Which solvable potential comes closest to the cut-off Coulomb potential in two dimensions?

In the continuum in two dimensions, H = −½∇² + V(r) in atomic units, with V(r) = −1/(r + 5). With n radial nodes, bound the levels (n = 0, m = 0), (n = 0, |m| = 1), (n = 0, |m| = 2) and (n = 2, m = 0) by pointwise comparison with solvable potentials. Errors, in brackets, are relative to the binding energy.

Bounds are rounded outwards (lower ones down, upper ones up). Errors and the gap come from the printed numbers.

Let U be V plus the centrifugal term. If U − W ≥ c everywhere, min–max puts each level above c plus W's level, and U − W ≤ c puts it below. Each c is proved in interval arithmetic, for rounded parameters. Only some of the forms tried are listed. On each side the last is the best, leaving aside any that barely improves on a simpler one. Errors are measured from the middle of the node count's interval.

For n = 0, m = 0, U = −1/(r + 5) − 0.125/r², and a validated node count gives −0.09375 < E < −0.09374.
- The Coulomb form, W = ½[s(s − 1)/r² − b/r], has the level ½[−b²/(2n + 2s)²]. With s = 0.5 and b = 0.21: W = −0.125/r² − 0.105/r and U − W ≥ −0.09139, tightest at r ≈ 2.4. Adding ½[−(0.21/1)²] ≈ −0.02205 gives E ≥ −0.1135 (21%).
- The Pöschl–Teller form, W = ½[α²s(s − 1)/sinh²(αr) − α²b(b + 1) sech²(αr)], has the level ½[−α²(b − s − 2n)²] if b > s + 2n. With α = 0.35, s = 0.5 and b = 0.957: W = −0.0153125/sinh²(0.35r) − 0.11471200125 sech²(0.35r) and U − W ≥ −0.0905, tightest at r ≈ 0 and 4.5. Adding ½[−(0.35·0.457)²] ≈ −0.01279 gives E ≥ −0.1033 (10%).
- From below, the search found no gain from moving s away from 0.5 in the Coulomb form.
- The oscillator form, W = ½[s(s − 1)/r² + b²r²], has the level ½[b(4n + 2s + 1)]. With s = 0.5 and b = 0.05: W = −0.125/r² + 0.00125r² and U − W ≤ −0.13057, tightest at r ≈ 4.5. Adding ½[0.05·2] ≈ 0.05000 gives E ≤ −0.0805 (14%).
- Pöschl–Teller, with α = 0.12, s = 0.5 and b = 3.93: W = −0.0018/sinh²(0.12r) − 0.13949928 sech²(0.12r) and U − W ≤ 0.00006, tightest at r ≈ 4.1 and ∞. Adding ½[−(0.12·3.43)²] ≈ −0.08471 gives E ≤ −0.0846 (9.8%).
- From above, the search found no gain from moving s away from 0.5 in the oscillator form.
The gap is 20%. This is how far the two best curves lie from U:
r | 0.6 | 1.7 | 3.8 | 6.8 | 11
probability inside r | 2% | 14% | 50% | 85% | 98%
Pöschl–Teller, below | 0.0167 | 0.0185 | 0.0012 | 0.0074 | 0.0272
Pöschl–Teller, above | 0.0405 | 0.0161 | 0.0002 | 0.0090 | 0.0283

For n = 0, |m| = 1, U = −1/(r + 5) + 0.375/r², and a validated node count gives −0.054828 < E < −0.054827.
- Coulomb, with s = 1.5 and b = 0.659: W = 0.375/r² − 0.3295/r and U − W ≥ −0.0363, tightest at r ≈ 6.7. Adding ½[−(0.659/3)²] ≈ −0.02413 gives E ≥ −0.0605 (10%).
- Pöschl–Teller, with α = 0.12, s = 1.28 and b = 2.63: W = 0.00258048/sinh²(0.12r) − 0.06873768 sech²(0.12r) and U − W ≥ −0.04317, tightest at r ≈ 3.8 and 11. Adding ½[−(0.12·1.35)²] ≈ −0.01312 gives E ≥ −0.0563 (2.7%).
- Pöschl–Teller, with α = 0.07, s = 1.5 and b = 6: W = 0.0018375/sinh²(0.07r) − 0.1029 sech²(0.07r) and U − W ≤ 0.00012, tightest at r ≈ 8.5 and ∞. Adding ½[−(0.07·4.5)²] ≈ −0.04961 gives E ≤ −0.0494 (9.9%).
- Kratzer, with s = 2.54 and b = 1.62: W = 1.9558/r² − 0.81/r and U − W ≤ 0.00025, tightest at r ≈ 6.4 and ∞. Adding ½[−(1.62/5.08)²] ≈ −0.050848 gives E ≤ −0.0505 (7.9%).
- The trigonometric Rosen–Morse form, W = ½[s(s − 1)α²/sin²(αr) − bα cot(αr)], has the level ½[−b²/(2n + 2s)² + α²(n + s)²] inside a wall at π/α. With α = 0.077, s = 1.91 and b = 0.864: W = 0.00515259745/sin²(0.077r) − 0.033264 cot(0.077r) and U − W ≤ −0.039171, tightest at r ≈ 3.9 and 11. Adding ½[0.14707² − (0.864/3.82)²] ≈ −0.014763 gives E ≤ −0.05393 (1.6%).

For n = 0, |m| = 2, U = −1/(r + 5) + 1.875/r², and a validated node count gives −0.035056 < E < −0.035055.
- Coulomb, with s = 2.5 and b = 1.01: W = 1.875/r² − 0.505/r and U − W ≥ −0.01675, tightest at r ≈ 12. Adding ½[−(1.01/5)²] ≈ −0.02040 gives E ≥ −0.0372 (6.1%).
- Pöschl–Teller, with α = 0.072, s = 2.04 and b = 3.86: W = 0.0054991872/sinh²(0.072r) − 0.0486248832 sech²(0.072r) and U − W ≥ −0.027012, tightest at r ≈ 7.8 and 18. Adding ½[−(0.072·1.82)²] ≈ −0.008586 gives E ≥ −0.03560 (1.6%).
- Pöschl–Teller, with α = 0.047, s = 2.5 and b = 7.87: W = 0.004141875/sinh²(0.047r) − 0.07710172105 sech²(0.047r) and U − W ≤ 0.00007, tightest at r ≈ 14 and ∞. Adding ½[−(0.047·5.37)²] ≈ −0.03185 gives E ≤ −0.0317 (9.6%).
- Kratzer, with s = 3.48 and b = 1.82: W = 4.3152/r² − 0.91/r and U − W ≤ 0.000073, tightest at r ≈ 12 and ∞. Adding ½[−(1.82/6.96)²] ≈ −0.034190 gives E ≤ −0.03411 (2.7%).
- Trigonometric Rosen–Morse, with α = 0.032, s = 3.02 and b = 1.32: W = 0.0031234048/sin²(0.032r) − 0.02112 cot(0.032r) and U − W ≤ −0.015641, tightest at r ≈ 7.6. Adding ½[0.09664² − (1.32/6.04)²] ≈ −0.019211 gives E ≤ −0.03485 (0.59%).

For n = 2, m = 0, U = −1/(r + 5) − 0.125/r², and a validated node count gives −0.02526 < E < −0.02525.
- Coulomb, with s = 0.5 and b = 1.01: W = −0.125/r² − 0.505/r and U − W ≥ −0.01675, tightest at r ≈ 12. Adding ½[−(1.01/5)²] ≈ −0.02040 gives E ≥ −0.0372 (47%).
- Pöschl–Teller, with α = 0.11, s = 0.5 and b = 4.8: W = −0.0015125/sinh²(0.11r) − 0.168432 sech²(0.11r) and U − W ≥ −0.0322, tightest at r ≈ 0 and 21. Adding ½[−(0.11·0.3)²] ≈ −0.00054 gives E ≥ −0.0328 (30%).
- Pöschl–Teller, with α = 0.026, s = 0.5 and b = 11.6: W = −0.0000845/sinh²(0.026r) − 0.04940208 sech²(0.026r) and U − W ≤ 0.00001, tightest at r ≈ 27 and ∞. Adding ½[−(0.026·7.1)²] ≈ −0.01704 gives E ≤ −0.0170 (33%).
- Kratzer, with s = 2.69 and b = 1.81: W = 2.27305/r² − 0.905/r and U − W ≤ 0, tightest at r ≈ 11 and ∞. Adding ½[−(1.81/9.38)²] ≈ −0.01862 gives E ≤ −0.0186 (26%).
- Trigonometric Rosen–Morse, with α = 0.036, s = 1.52 and b = 0.982: W = 0.0005121792/sin²(0.036r) − 0.017676 cot(0.036r) and U − W ≤ −0.01989, tightest at r ≈ 2.9 and 32. Adding ½[0.12672² − (0.982/7.04)²] ≈ −0.00170 gives E ≤ −0.0215 (15%).

By these comparisons, the step from (n = 0, |m| = 2) up to (n = 2, m = 0) is between 0.002 and 0.015, which proves their order.